Certifying the spin gap of a C₁₀H₆ hydrocarbon with two squares and one hexagon in the Hubbard model

The molecule is C₁₀H₆, with the SMILES C1=CC2=CC3=CC=C3C=C12. Its 10 carbons, numbered in that order, have one π orbital each, and the 12 bonds are 1–2–…–10, 1–10, 3–10 and 5–8. The Hamiltonian is H = −t Σ hᵢⱼ + U Σ nᵢ↑nᵢ↓, where hᵢⱼ = Σσ (c†ᵢσ cⱼσ + h.c.) hops along a bond. Here t = 1 and U = 1.5, so energies are in units of t.

For 10 π electrons in this finite lattice model, E(S) is the lowest energy with total spin S. Which spin lies lowest, and by how much?

Bounds are rounded outwards (lower ones down, upper ones up). Gaps and ratios come from the rounded numbers.

The Hückel levels are ±2.481, ±2, ±1.170, ±0.689 and 0 (twice), so 10 free electrons leave an open shell, with two in the two orbitals at 0. That level is spanned by |1⟩ − |3⟩ + |5⟩ − |7⟩ and |2⟩ − |6⟩ + |8⟩ − |10⟩, which share no atom. Atoms 1, 3, 5, 7 and 9 form one sublattice, against five in the other, so Lieb's theorem gives S = 0, but not the size of the gap. The table has the first four of the six possible spins.

S | multiplets | free electrons | E(S) ≤ (Lanczos vector)
0 | 19,404 | −12.68 | −9.572
1 | 29,700 | −12.68 | −9.497
2 | 12,375 | −11.30 | −8.526
3 | 1,925 | −8.96 | −6.806

The trial states suggest Δ = E(1) − E(0) ≈ 0.075, but a positive lower bound on Δ needs a lower bound on E(1) above −9.572. We minimize ⟨H⟩ over moments for which ⟨A†B⟩ is a positive semidefinite matrix, and verify the dual solution in interval arithmetic. The sector enters as ⟨A†Z⟩ = 0 for Z = Σnᵢ − 10 and the total Sᶻ − S and S⁺, which annihilate a multiplet's top state. Moments are averaged over particle–hole conjugation and the four permutations of the atoms that preserve H. Rung 0 draws A and B from 1, cᵢσ, nᵢ, nᵢ↑nᵢ↓, cᵢ↑cᵢ↓ and the spins Sᵢ, and each later rung adds a family, all together with adjoints, spin-rotated images and i ↔ j.

rung | added | moments | seconds | E(0) ≥ | E(1) ≥ | Δ ≥ | Δ ≤
0 | – | 72 and 119 | 0.1 | −12.681 | −12.681 | −3.109 | 3.184
1 | nᵢ↓cᵢ↑ on the 10 atoms | 91 and 157 | 0.1 | −10.115 | −9.842 | −0.270 | 0.618
2 | Sᶻᵢcⱼ↑ + S⁻ᵢcⱼ↓ on the 12 bonds | 173 and 332 | 0.3 | −9.796 | −9.671 | −0.099 | 0.299
3 | Sᶻᵢcₖ↑ + S⁻ᵢcₖ↓ on the 14 pairs i, k two bonds apart | 345 and 688 | 1.5 | −9.756 | −9.619 | −0.047 | 0.259
4 | nᵢcⱼ↑ on the 12 bonds | 525 and 1069 | 6.1 | −9.748 | −9.604 | −0.032 | 0.251
5 | c†ⱼ↓cᵢ↑cᵢ↓ on the 12 bonds | 753 and 1545 | 11 | −9.724 | −9.574 | −0.002 | 0.227
6 | c†ᵢσ cⱼσ′ and cᵢσ cⱼσ′ on the 12 bonds | 864 and 1753 | 13 | −9.719 | −9.573 | −0.001 | 0.222

No rung proves Δ > 0: the last leaves 0.076 between the bounds on E(1), which is 1.0 times the expected gap. The differences of each rung's two lower bounds, 0.273, 0.125, 0.137, 0.144, 0.150 and 0.146 from rung 1 on, are only estimates. At rung 6, a rotation-invariant mixture with only ⟨S²⟩ ≥ 2 has 864 moments and gives E(1) ≥ −9.714, a loss of 0.141. Keeping Sᶻ = 1 but dropping the condition on S⁺ gives −9.573, with no loss at these digits.

Some uncertified moments at rung 6, beside the symmetry-averaged trial states', are:

moment | S = 0, optimum | S = 0, trial | S = 1, optimum | S = 1, trial
⟨Sᶻ₁⟩ | 0.000 | 0.000 | 0.134 | 0.130
⟨Sᶻ₃⟩ | 0.000 | 0.000 | 0.127 | 0.138
⟨Sᶻ₄⟩ | 0.000 | 0.000 | −0.022 | −0.035
⟨h₁₂⟩ | 1.230 | 1.316 | 1.225 | 1.278
⟨h₁,₁₀⟩ | 0.834 | 0.761 | 0.848 | 0.829
⟨h₃₄⟩ | 1.233 | 1.235 | 1.225 | 1.235
⟨h₃,₁₀⟩ | 0.770 | 0.809 | 0.742 | 0.736
electrons per orbital at −1.170 | 1.961 | 1.960 | 1.957 | 1.960
electrons per orbital at −0.689 | 1.919 | 1.906 | 1.879 | 1.921
electrons per orbital at 0.000 | 1.000 | 1.000 | 1.000 | 1.000
electrons per orbital at 0.689 | 0.081 | 0.094 | 0.121 | 0.079

For other values of U the first rungs give these lower bounds on Δ.

U | E(0) ≤ | E(1) ≤ | difference | rung 1 | rung 2 | rung 3 | rung 4 | rung 5 | rung 6
1 | −10.508 | −10.471 | 0.037 | −0.141 | −0.057 | −0.027 | −0.017 | 0.001 | 0.001
2 | −8.732 | −8.615 | 0.117 | −0.401 | −0.137 | −0.065 | −0.046 | −0.008 | −0.006
4 | −6.209 | −5.968 | 0.241 | −0.770 | −0.244 | −0.093 | −0.075 | −0.037 | −0.034
8 | −3.692 | −3.474 | 0.218 | −0.826 | −0.271 | −0.055 | −0.046 | −0.025 | −0.024
16 | −1.965 | −1.844 | 0.121 | −0.524 | −0.180 | −0.007 | −0.004 | 0.002 | 0.003